Two-electron density-matrix bounds for HNP⁻ with P–N–H at 135°, (10e, 8o)

The model geometry is Cs, with these bond lengths in Å: P–N 1.65; N–H 1.04. Angle: H–N–P 108°. From there the angle P–N–H is set to 135°. H is the Coulomb Hamiltonian of 10 electrons in the 8 natural orbitals of a ¹A′ CASSCF/cc-pVDZ solution, with 7 inner orbitals (6 a′, 1 a″) kept full. This finite model is defined by its integrals in double precision, and its lower bounds say nothing about the continuum.

Orbitals (Cs labels; main atomic weights):
1 (a′): mainly s; N 2s 43%, P 3s 35%
2 (a′): mixed; P 3s 49%, N 2p 19%
3 (a′): σ(N–H); N 2p 55%, H 1s 39%
4 (a′): σ(P–N); N 2p 55%, P 3p 32%
5 (a″): π(P–N); N 2p 60%, P 3p 39%
6 (a″): π*(P–N); P 3p 58%, N 2p 39%
7 (a′): σ*(P–N); P 3p 41%, N 2s 19%, N 2p 13%, non-valence 11%
8 (a′): σ*(N–H); H 1s 43%, N 2p 39%

The determinant Φ with occupations |22222000⟩ lies at −395.6545 hartree. E is H's lowest singlet eigenvalue, in millihartree (mEh) from there, and −E will be called the correlation energy. How closely does each positivity condition bound E, and what does it forbid?

Energy bounds are rounded outwards (lower ones down, upper ones up). The gaps and percentages that follow come from the printed numbers, and are rounded down where marked ≥.

⟨H⟩ is linear in the one- and two-electron density matrices (the moments), so its minimum under conditions that every state obeys is a lower bound, here certified in interval arithmetic. The minimizing moments are called the optimum. With annihilators a, occupations n = a†a and their total N, ⟨B†B⟩ ≥ 0 for any linear combination B of monomials aa (D), a†a† (Q) or a†a (G). For aaa (T1) or a†aa (T2), the three-electron terms cancel in ⟨B†B + BB†⟩ ≥ 0. The moments are spin-invariant, and obey the sum rules ⟨X(N − 10)⟩ = ⟨XS_z⟩ = 0 for X = 1 or a†a. So the 10 electrons form 15 singlet and 30 triplet pairs, and the 6 holes 6 and 9. The 616 distinct moments fill blocks of these sizes.
operators | A′ | A″
D, Q, spin 0 | 24 | 12
D, Q, spin 1 | 16 | 12
G, spin 0 | 40 | 24
G, spin 1 | 40 | 24
T1, spin 1/2 | 94 | 74
T1, spin 3/2 | 26 | 30
T2, spin 1/2 | 288 | 224
T2, spin 3/2 | 120 | 104

H couples Φ by V = 145 mEh to a function with occupations |22220200⟩ that lies Δ = 567 above it, so those two alone reach about Δ/2 − √(V² + Δ²/4) = −35. Full CI (616 ¹A′ functions) gives a state Ψ with the leading weights |22222000⟩ 0.926, |22220200⟩ 0.033, |22211110⟩ 0.012, |22022002⟩ 0.0056, |22202020⟩ 0.0049, |22121101⟩ 0.0040 and occupations 1.998, 1.995, 1.974, 1.970, 1.911, 0.093, 0.033, 0.026. Ψ proves E ≤ −105.037 and is numerically exact, so a lower bound's gap to that is its own slack. Among cheaper upper bounds, CISD (76 functions) gives −98.9, CISDT (242 functions) gives −99.5 and CISDTQ (471 functions) gives −104.940.

In the ladder, Pauli caps each spin orbital at one electron. An eigenvalue is the least value of a condition's mean square over B with coefficients of norm 1, and the last column has those below −10⁻⁵ of the next two conditions, at each optimum.
conditions | E ≥ | gap | gap over −E | seconds | eigenvalues
D | −7674 | 7568.963 | 7206% | 0.3 | Q −3.9, G −20
D+Pauli | −4910 | 4804.963 | 4575% | 0.3 | Q −1.0, G −5.6
DQ | −516 | 410.963 | 391% | 0.4 | G −1.1, T1 −0.25
DG | −134.2 | 29.163 | 28% | 0.6 | Q −0.071, T1 −0.059
DQG | −114.90 | 9.863 | 9.4% | 0.7 | T1 −0.0052, T2 −0.0079
DQG+T1 | −110.51 | 5.473 | 5.2% | 0.9 | T2 −0.0032
DQG+T2 | −105.520 | 0.483 | 0.46% | 7.5 | –
DQG+T1+T2 | −105.520 | 0.483 | 0.46% | 8.4 | –

D alone lets orbital 2 [mixed] hold 3.35 electrons, and Pauli closes 37% of the D gap.

The D+Pauli optimum violates Q, for example on orbitals 4 [σ(P–N)] and 5 [π(P–N)]. For B = a†₄↑a†₅↑, B†B = (1−n₄↑)(1−n₅↑) = 1 − n₄↑ − n₅↑ + n₄↑n₅↑ has the mean 0.003 in Ψ, but −0.549 in that optimum. In all, Q closes 91% of the D+Pauli gap. Imposing this inequality alone gives E ≥ −4895, or 0.3% of the gain from Q. All of Q on these 2 orbitals gives E ≥ −4880, or 0.7% of that gain.

The DQ optimum violates G, for example on orbitals 4 [σ(P–N)], 5 [π(P–N)], 6 [π*(P–N)] and 7 [σ*(P–N)]. Take B₁ = a†₆↑a₅↑, B₂ = a†₅↓a₆↓ and B₃ = a†₄↑a₇↑.
rounded mean of | Ψ | DQ
B₁†B₁ = n₅↑(1−n₆↑) = n₅↑ − n₅↑n₆↑ | 0.952 | 0.866
B₂†B₂ = (1−n₅↓)n₆↓ = n₆↓ − n₅↓n₆↓ | 0.043 | 0.118
B₃†B₃ = (1−n₄↑)n₇↑ = n₇↑ − n₄↑n₇↑ | 0.013 | 0.112
B₁†B₂ = a†₅↑a₆↑a†₅↓a₆↓ = a†₅↑a†₅↓a₆↓a₆↑ | −0.181 | −0.344
B₁†B₃ = a†₅↑a₆↑a†₄↑a₇↑ = −a†₄↑a†₅↑a₇↑a₆↑ | −0.041 | −0.320
B₂†B₃ = a†₆↓a₅↓a†₄↑a₇↑ = −a†₄↑a†₆↓a₇↑a₅↓ | 0.012 | −0.001
For B = B₁ + B₂ + B₃, the last column gives ⟨B†B⟩ = 0.866 + 0.118 + 0.112 − 2×0.344 − 2×0.320 − 2×0.001 = −0.234, against 0.588 in Ψ. In all, G closes 98% of the DQ gap. Imposing this 3×3 block alone gives E ≥ −491, or 6.2% of the gain from G. All of G on these 4 orbitals gives E ≥ −381, or 34% of that gain.

The DG optimum violates Q, for example on orbitals 2 [mixed], 5 [π(P–N)] and 6 [π*(P–N)]. Take B₁ = a†₆↑a†₆↓, B₂ = a†₅↑a†₅↓ and B₃ = a†₂↑a†₂↓.
rounded mean of | Ψ | DG
B₁†B₁ = (1−n₆↑)(1−n₆↓) = 1 − n₆↑ − n₆↓ + n₆↑n₆↓ | 0.944 | 0.921
B₂†B₂ = (1−n₅↑)(1−n₅↓) = 1 − n₅↑ − n₅↓ + n₅↑n₅↓ | 0.035 | 0.037
B₃†B₃ = (1−n₂↑)(1−n₂↓) = 1 − n₂↑ − n₂↓ + n₂↑n₂↓ | 0.002 | 0.008
B₁†B₂ = a₆↓a₆↑a†₅↑a†₅↓ = a†₅↑a†₅↓a₆↓a₆↑ | −0.181 | −0.204
B₁†B₃ = a₆↓a₆↑a†₂↑a†₂↓ = a†₂↑a†₂↓a₆↓a₆↑ | −0.041 | −0.105
B₂†B₃ = a₅↓a₅↑a†₂↑a†₂↓ = a†₂↑a†₂↓a₅↓a₅↑ | 0.008 | −0.003
For B = B₁ + 3B₂ + 3B₃, the last column gives ⟨B†B⟩ = 0.921 + 9×0.037 + 9×0.008 − 6×0.204 − 6×0.105 − 18×0.003 = −0.582, against 0.089 in Ψ. In all, Q closes 66% of the DG gap. Imposing this 3×3 block alone gives E ≥ −132.0, or 11% of the gain from Q. All of Q on these 3 orbitals gives E ≥ −132.0, or 11% of that gain.

The DQG optimum violates T1, for example on orbitals 3 [σ(N–H)], 4 [σ(P–N)], 7 [σ*(P–N)] and 8 [σ*(N–H)]. Take B₁ = a₈↑a₄↑a₃↑ and B₂ = a₇↑a₄↑a₃↑ (braces are anticommutators).
rounded mean of | Ψ | DQG
{B₁†, B₁} = n₃↑n₄↑n₈↑ + (1−n₃↑)(1−n₄↑)(1−n₈↑) = 1 − n₃↑ − n₄↑ − n₈↑ + n₃↑n₄↑ + n₃↑n₈↑ + n₄↑n₈↑ | 0.0009 | 0.0006
{B₂†, B₂} = n₃↑n₄↑n₇↑ + (1−n₃↑)(1−n₄↑)(1−n₇↑) | 0.0014 | −0.0002
{B₁†, B₂} = [n₃↑n₄↑ − (1−n₃↑)(1−n₄↑)]a†₈↑a₇↑ = −(1 − n₃↑ − n₄↑)a†₈↑a₇↑ | −0.0003 | −0.0011
The last column's −0.0002 for B₂ is already impossible, and the cross term makes it worse. For B = B₁ + B₂, ⟨B†B + BB†⟩ = 0.0006 − 0.0002 − 2×0.0011 = −0.0018, against 0.0017 in Ψ. In all, T1 closes 45% of the DQG gap. Imposing this 2×2 block alone gives E ≥ −114.84, or 1.4% of the gain from T1. All of T1 on these 4 orbitals gives E ≥ −114.31, or 13% of that gain.

The DQG optimum violates T2, for example on orbitals 4 [σ(P–N)], 7 [σ*(P–N)] and 8 [σ*(N–H)]. Take B₁ = a†₇↓a₈↑a₄↑ and B₂ = a†₈↓a₇↑a₄↑.
rounded mean of | Ψ | DQG
{B₁†, B₁} = n₄↑(1−n₇↓)n₈↑ + (1−n₄↑)n₇↓(1−n₈↑) = n₇↓ − n₄↑n₇↓ + n₄↑n₈↑ − n₇↓n₈↑ | 0.0147 | 0.0158
{B₂†, B₂} = n₄↑n₇↑(1−n₈↓) + (1−n₄↑)(1−n₇↑)n₈↓ | 0.0023 | 0.0001
{B₁†, B₂} = −[n₄↑ + (1−n₄↑)]a†₈↑a†₈↓a₇↓a₇↑ = −a†₈↑a†₈↓a₇↓a₇↑ | −0.0029 | −0.0042
In the last column the cross term's size exceeds the Cauchy–Schwarz limit √(0.0158×0.0001) = 0.0013. For B = B₁ + 3B₂, ⟨B†B + BB†⟩ = 0.0158 + 9×0.0001 − 6×0.0042 = −0.0085, against 0.0180 in Ψ. In all, T2 closes 95% of the DQG gap. Imposing this 2×2 block alone gives E ≥ −114.87, or 0.3% of the gain from T2. All of T2 on these 3 orbitals gives E ≥ −114.82, or 0.9% of that gain.

The DQG+T1 optimum violates T2, for example on orbitals 1 [mainly s], 2 [mixed] and 7 [σ*(P–N)]. Take B₁ = a†₂↓a₇↓a₁↑ and B₂ = a†₂↓a₇↓a₂↑.
rounded mean of | Ψ | DQG+T1
{B₁†, B₁} = n₁↑(1−n₂↓)n₇↓ + (1−n₁↑)n₂↓(1−n₇↓) = n₂↓ − n₁↑n₂↓ + n₁↑n₇↓ − n₂↓n₇↓ | 0.00095 | 0.00143
{B₂†, B₂} = n₂↑(1−n₂↓)n₇↓ + (1−n₂↑)n₂↓(1−n₇↓) | 0.00040 | −0.00003
{B₁†, B₂} = [(1−n₂↓)n₇↓ − n₂↓(1−n₇↓)]a†₁↑a₂↑ = −(n₂↓ − n₇↓)a†₁↑a₂↑ | −0.00015 | −0.00049
The last column's −0.00003 for B₂ is already impossible, and the cross term makes it worse. For B = B₁ + 2B₂, ⟨B†B + BB†⟩ = 0.00143 − 4×0.00003 − 4×0.00049 = −0.00065, against 0.00195 in Ψ. In all, T2 closes 91% of the DQG+T1 gap. Imposing this 2×2 block alone gains next to nothing. All of T2 on these 3 orbitals gives E ≥ −110.48, or 0.6% of the gain from T2.

The optima's moments, here and above, are uncertified. In this selection, n with no arrow counts both spins, and S is an orbital's spin.
rounded mean of | Ψ | DQG+T1+T2 | DQG+T1 | DQG | DQ
n₁ | 1.998 | 1.997 | 1.995 | 1.994 | 1.985
n₂ | 1.995 | 1.995 | 1.993 | 1.991 | 1.956
n₃ | 1.974 | 1.973 | 1.972 | 1.970 | 1.782
n₄ | 1.970 | 1.969 | 1.966 | 1.964 | 1.773
n₅ | 1.911 | 1.911 | 1.907 | 1.903 | 1.764
n₆ | 0.093 | 0.094 | 0.101 | 0.111 | 0.267
n₇ | 0.033 | 0.034 | 0.037 | 0.037 | 0.240
n₈ | 0.026 | 0.026 | 0.029 | 0.030 | 0.233
a†₆↑a†₆↓a₅↓a₅↑ | −0.181 | −0.181 | −0.185 | −0.191 | −0.344
a†₈↑a†₈↓a₃↓a₃↑ | −0.078 | −0.078 | −0.081 | −0.083 | −0.265
a†₇↑a†₇↓a₄↓a₄↑ | −0.074 | −0.075 | −0.080 | −0.085 | −0.287
S₅·S₆ | −0.010 | −0.010 | −0.010 | −0.009 | 0.000
S₄·S₇ | −0.010 | −0.009 | −0.010 | −0.010 | 0.000

So −105.520 ≤ E ≤ −105.037. CISD provably holds at least 98.9/114.90 ≥ 86.0% of the correlation energy by DQG, and 98.9/105.520 ≥ 93.7% by DQG+T1+T2.